A moment bootstrap for the Hubbard model with correlated hopping on the chain of linked squares at n = 1

Spin-½ electrons move on an infinite one-dimensional lattice with sites A, B, C and D in each cell. Each cell's bonds, with the far end's cell offset in brackets, are of two types:
  α (in squares): A–B, A–C, B–D, C–D
  β (links): D–A(1)
Coordination numbers are 3 for A and D, and 2 for B and C.

  H = Σ_bonds [−t T_ij + κ(X_ij + X_ji)] + Σ_sites U d_i,

with T_ij = Σ_σ (c†_iσ c_jσ + h.c.), n_i = n_i↑ + n_i↓, d_i = n_i↑ n_i↓ and X_ij = Σ_σ (c†_iσ c_jσ + h.c.) n_i,−σ. Here t = 1, κ = 0.2 and U = 2. There is n = 1 electron per site, and e is the ground-state energy per site. Which families of operators raise the lower bound on e most?

Bounds on e are rounded outwards (lower ones down, upper ones up). Gaps and percentages come from the rounded bounds.

For any operators O_a, the matrix ⟨O_a† O_b⟩ is positive semidefinite. The expectation values (moments) of a ground state averaged over the symmetries of H obey this. So the least energy of all symmetric moments that do, and that have the given density, is a lower bound, which a sum of squares certifies. Sites are named by position, so B1 is site B of cell 1. The equations of motion
  [c↑(A1), H] = −[c↑(D0) + c↑(B1) + c↑(C1)] + 0.2 n↓(D0) c↑(D0) + 2 n↓(A1) c↑(A1) + 0.2 n↓(B1) c↑(B1) + 0.2 n↓(C1) c↑(C1) + 0.2 [c†↓(D0) + c†↓(B1) + c†↓(C1)] c↓(A1) c↑(A1) + 0.1 n(A1) [c↑(D0) + c↑(B1) + c↑(C1)] − 0.2(S(A1)·σ [c(D0) + c(B1) + c(C1)])↑,
  [c↑(B0), H] = −[c↑(A0) + c↑(D0)] + 0.2 n↓(A0) c↑(A0) + 2 n↓(B0) c↑(B0) + 0.2 n↓(D0) c↑(D0) + 0.2 [c†↓(A0) + c†↓(D0)] c↓(B0) c↑(B0) + 0.1 n(B0) [c↑(A0) + c↑(D0)] − 0.2(S(B0)·σ [c(A0) + c(D0)])↑
suggest which O to try, with S_i the spin at i and σ the Pauli matrices.

Positive density matrices on single bonds, kept throughout, give e ≥ −1.5616. At that optimum the amplitudes g = ⟨c†_i↑ c_j↑⟩ around site A have Σg² = 3 × 0.485² ≈ 0.706, above Pauli's limit ⟨n↑⟩(1 − ⟨n↑⟩) = 0.500 × 0.500 ≈ 0.250. Operators are taken from windows: those of radius 0 to 3, counted in bonds, around the sites D0 A1 hold 2, 6, 8 and 10 sites. Taking as O every c_i and c†_i in the largest window gives −0.9287. That optimum has Σg² = 2 × 0.244² + 0.274² ≈ 0.194. The site is empty, spin up, spin down or doubly occupied with probabilities 0.041, 0.459, 0.459 and 0.041, for which Cauchy–Schwarz allows 0.459(√0.041 + √0.041)² ≈ 0.075, so no state has these moments. Adding b_iσ = (2n_i,−σ − 1)c_iσ gives −0.7343. With windows of radius 0, 1, 2 and 3 this bound is −1.5616, −0.9062, −0.7479 and −0.7343.

Upper bounds come from trial states. Uncorrelated sites, filled at random so as to minimize just the on-site terms, have energy 0. A Hartree–Fock state in a doubled cell (local spins up to 0.35, hardly any net spin) gives e ≤ −0.5878. Matrix-product states of bond dimension 16, 40 and 100 give e ≤ −0.6226, −0.6244 and −0.6251. A gap is the distance from a lower bound to −0.6251, relative to the energy 0.6251 gained over the uncorrelated sites.

Each round now tries every remaining family and keeps the best. One-site operators fill the window of radius 3, and the others that of radius 2, which has 9 bonds. Here a pair i, j is a bond; a triple i, j, k is any three connected sites; l is two bonds from i; ñ_i = n_i − 1. Adjoints and all spin components are included. The 4-site ρ is the density matrix of the sites B0 C0 D0 A1. A ground state also has ⟨[H, O]⟩ = 0, which is tried for number-conserving O of low degree whose equation needs no new moments. Each entry is the rise of the rounded lower bound, in percent of the distance 0.1092 from −0.7343 to the upper bound, and 0 stands for anything under 0.05.
family | new moments at first | round 1 | round 2 | round 3 | round 4 | round 5 | round 6
{n_i, n_i², S_i, c†_i c_j} | 138 | 0 | 0 | 0 | 0 | 0.1 | 0
{c_i c_i, c_i c_j} | 49 | 0 | 0 | 0 | 0 | 0.1 | 0
ñ_i c_j | 99 | 15.4 | 1.2 | 2.1 | 0.5 | 0.9 | kept
S_i c_j | 124 | 58.0 | kept | kept | kept | kept | kept
c†_i c_j c_j | 98 | 4.5 | 1.0 | 2.9 | 0.7 | kept | kept
S_i S_j | 29 | 0 | 0 | 0 | 0 | 0 | 0
ñ_i ñ_j | 14 | 0 | 0 | 0 | 0 | 0 | 0
S_i b_j | 124 | 14.2 | 4.8 | 5.0 | kept | kept | kept
ñ_i b_j | 99 | 11.6 | 0.1 | 0.3 | 0.2 | 0.3 | 0.5
c_i c_j c_k | 138 | 0 | 0 | 0 | 0 | 0 | 0
c†_i c_l | 46 | 0 | 0 | 0 | 0 | 0 | 0
4-site ρ | 491 | 44.2 | 4.9 | kept | kept | kept | kept
⟨[H, O]⟩ = 0 | 0 | no equations | no equations | 0 | 0.2 | 0.2 | 0.5
Once 4-site ρ is in, the gain from c†_i c_j c_j grows from 1.0% to 2.9%. Most of what 4-site ρ offered in round 1 is also supplied by S_i c_j. Most of what ñ_i c_j offered in round 1 is also supplied by S_i c_j.

In the ladder each row adds to those above it. The last columns are some uncertified means at one optimum. Sums and limits use their unrounded values.
added | moments | largest matrix | seconds for this solve alone | lower bound | gap | d_i on B and C | T_ij on α | T_ij on β | S_i·S_j on α | S_i·S_j on β | Σg² | its Cauchy–Schwarz limit
bonds only | 22 | 4 | <0.1 | −1.5616 | 150% | 0.189 | 1.940 | 1.940 | −0.466 | −0.466 | 0.706 | 0.235
c_i | 34 | 10 | <0.1 | −0.9287 | 49% | 0.034 | 0.977 | 1.096 | −0.687 | −0.689 | 0.194 | 0.075
b_i | 63 | 20 | <0.1 | −0.7343 | 17% | 0.102 | 0.891 | 1.036 | −0.435 | −0.403 | 0.166 | 0.205
S_i c_j | 187 | 38 | 0.1 | −0.6710 | 7.3% | 0.115 | 0.887 | 1.105 | −0.185 | −0.230 | 0.175 | 0.213
4-site ρ | 658 | 38 | 2 | −0.6657 | 6.5% | 0.116 | 0.893 | 1.089 | −0.179 | −0.211 | 0.174 | 0.215
S_i b_j | 845 | 56 | 2 | −0.6602 | 5.6% | 0.120 | 0.893 | 1.093 | −0.180 | −0.214 | 0.174 | 0.218
c†_i c_j c_j | 1011 | 74 | 3 | −0.6594 | 5.5% | 0.120 | 0.892 | 1.098 | −0.178 | −0.215 | 0.175 | 0.219
ñ_i c_j | 1223 | 92 | 4 | −0.6584 | 5.3% | 0.119 | 0.891 | 1.101 | −0.177 | −0.220 | 0.175 | 0.219
⟨[H, O]⟩ = 0 | 1223 | 92 | 4 | −0.6579 | 5.2% | 0.119 | 0.895 | 1.092 | −0.179 | −0.213 | 0.175 | 0.221
all the others at once | 1884 | 110 | 7 | −0.6556 | 4.9% | 0.117 | 0.889 | 1.098 | −0.180 | −0.219 | 0.174 | 0.220
A spin with three neighbours has Σ_j S_i·S_j ≥ −1.25. In the row 'b_i', site A holds a spin with probability 0.712, which allows −0.890, yet the sum is −1.273. The later rows respect this to 0.01 at that site.

From the bound −0.6579 after round 6, leaving out c_i costs 0.1377; b_i costs 0.0438; S_i c_j costs 0.0132; 4-site ρ costs 0.0045; c†_i c_j c_j costs 0.0015; ñ_i c_j costs 0.0013; S_i b_j costs 0.0012; ⟨[H, O]⟩ = 0 costs 0.0005.

The gap 0.0305 of the best bound splits among the terms of H by the difference of their uncertified means:
term | coefficient per site | mean in the bound | in the best trial state | part of the gap
d_i on A and D | 1 | 0.160 | 0.159 | −0.001
d_i on B and C | 1 | 0.117 | 0.113 | −0.004
T_ij on α bonds | −1 | 0.889 | 0.862 | 0.027
X_ij on α bonds with i on A and D | 0.2 | 0.436 | 0.424 | −0.002
X_ij on α bonds with i on B and C | 0.2 | 0.451 | 0.436 | −0.003
T_ij on β bonds | −0.25 | 1.098 | 1.031 | 0.017
X_ij on β bonds | 0.1 | 0.540 | 0.510 | −0.003

Result: −0.6556 ≤ e ≤ −0.6251, a gap of 4.9%. The best mean-field energy found, −0.5878, is too high by 0.0373 to 0.0678.